A spin-4 Bose gas with collision energies 0, 9, 3, 7, 4: bounds for all particle numbers

N bosons of spin f = 4 share one spatial mode, so each has 9 states. With n_F the number of pairs of total spin F = 0, 2, 4, 6, 8,
H = 9 n₂ + 3 n₄ + 7 n₆ + 4 n₈.
Bound the ground-state energy E_N for every N, and the energy per pair e = lim 2E_N/N².

After allowing for any numerical error, bounds are rounded outwards (lower ones down, upper ones up), and the certificate's constant and x_F terms down. Gaps and percentages come from the printed numbers.

The energy per pair is linear in the fractions x_F of pairs with each F, and any condensate bounds it from above. In one Zeeman state the x_F are squared Clebsch–Gordan coefficients, and the energies are about 4 for |4⟩, 5.4 for |3⟩, 4.449 for |2⟩, 5.539 for |1⟩ and 4.721 for |0⟩. The lowest has x = (0, 0, 0, 0, 1). Among all superpositions of two Zeeman states, the following have the two lowest interior minima. The state √p |3⟩ + √(1 − p) |1⟩ has at most (27/5) p² + 5.5388 (1 − p)² + (5098/715) p(1 − p), which is at most 4.516 at p = 0.518. The state √p |3⟩ + √(1 − p) |−3⟩ has (27/5) p² + (27/5) (1 − p)² + (484/65) p(1 − p), which is 593/130 ≤ 4.562 at p = 1/2. A search over all 9 amplitudes finds nothing below the best of these, so e ≤ 4.000, with x ≈ (0, 0, 0, 0, 1.000).

For k = 1, …, 8, the rank-k multipole's square, N + 2 Σ R_k(F) n_F with the 6j symbol R_k(F) = 9{4 4 F; 4 4 k}, isn't negative. So G_k = Σ R_k(F) x_F ≥ −1/(N − 1), which tends to 0. Minimizing over the x_F under such conditions bounds e from below. Start from e ≥ 0 at x₀ = 1, and each time impose the violated one that gains most.
1. G₅ = (−572 x₀ + 247 x₂ − 166 x₄ + 241 x₆ + 16 x₈)/572 is −1 there. Imposing G₅ ≥ 0 gives e ≥ 3.891, at x₀ = 4/147 and x₈ = 143/147. In its place, G₁ (which was −1.0) would give 2.222, G₇ (which was −1.0) would give 2.155 and G₃ (which was −1.0) would give 2.035.
2. G₇ = (−1430 x₀ + 364 x₂ + 560 x₄ + 76 x₆ + x₈)/1430 is −0.0265 there. Imposing G₇ ≥ 0 gives e ≥ 3.900, at x₀ = 9/581, x₄ = 22/581 and x₈ = 550/581.
All 8 now hold. As Σ x_F = 1,
9 x₂ + 3 x₄ + 7 x₆ + 4 x₈ ≥ 3.9 + 3.56 G₅ + 0.34 G₇ + 3.4761 x₂ + 1.582 x₆,
so for every N, 3.9 N(N − 1) − 3.9 N ≤ 2E_N ≤ 4 N(N − 1). This certificate is rounded.

Unrounded, the best condensate has G₁ ≈ 0.80, G₂ ≈ 0.51, G₃ ≈ 0.25, G₄ ≈ 0.098, G₅ ≈ 0.028, G₆ ≈ 0.0056, G₇ ≈ 0.00070, G₈ ≈ 4.1×10⁻⁵. Its excess of 0.1 over 3.9 comes from the certificate's terms (multiplier times value in the unrounded state), led by 3.56·0.0280 for G₅ (100%).

Any q of the bosons have at least the q-particle ground energy, so that energy per pair also bounds e. It can be taken for the plain H, or after subtracting the best multiples of the G_k.
q | levels | e ≥, plain | e ≥, with G_k | gap | time
2 | 5 | 0.000 | 3.900 | 8.8% | <1 ms
3 | 13 | 2.999 | 3.912 | 7.8% | 40 ms
4 | 33 | 3.099 | 3.940 | 5.3% | 0.1 s
6 | 151 | 3.715 | 3.970 | 2.6% | 0.2 s
8 | 526 | 3.976 | 3.999 | 0.088% | 0.3 s
Gaps are shares of 77/15 − 4.000, the gain over the mean pair energy. So 3.999 ≤ e ≤ 4.000, with the lower bound from the row q = 8, whose own certificate isn't printed.

At finite N, the bounds on E_N are:
N | ≥ (same certificate) | ≥ (linear program at this N) | ≤ (diagonalization) | ≤ (condensate)
6 | 46.8 | 46.8 | 55.8 | 60.0
8 | 93.6 | 93.6 | 111.4 | 112.0
9 | 122.8 | 122.8 | 144.0 | 144.0
12 | 234.0 | 234.0 | 264.0 | 264.0
16 | 436.8 | 436.8 | 480.0 | 480.0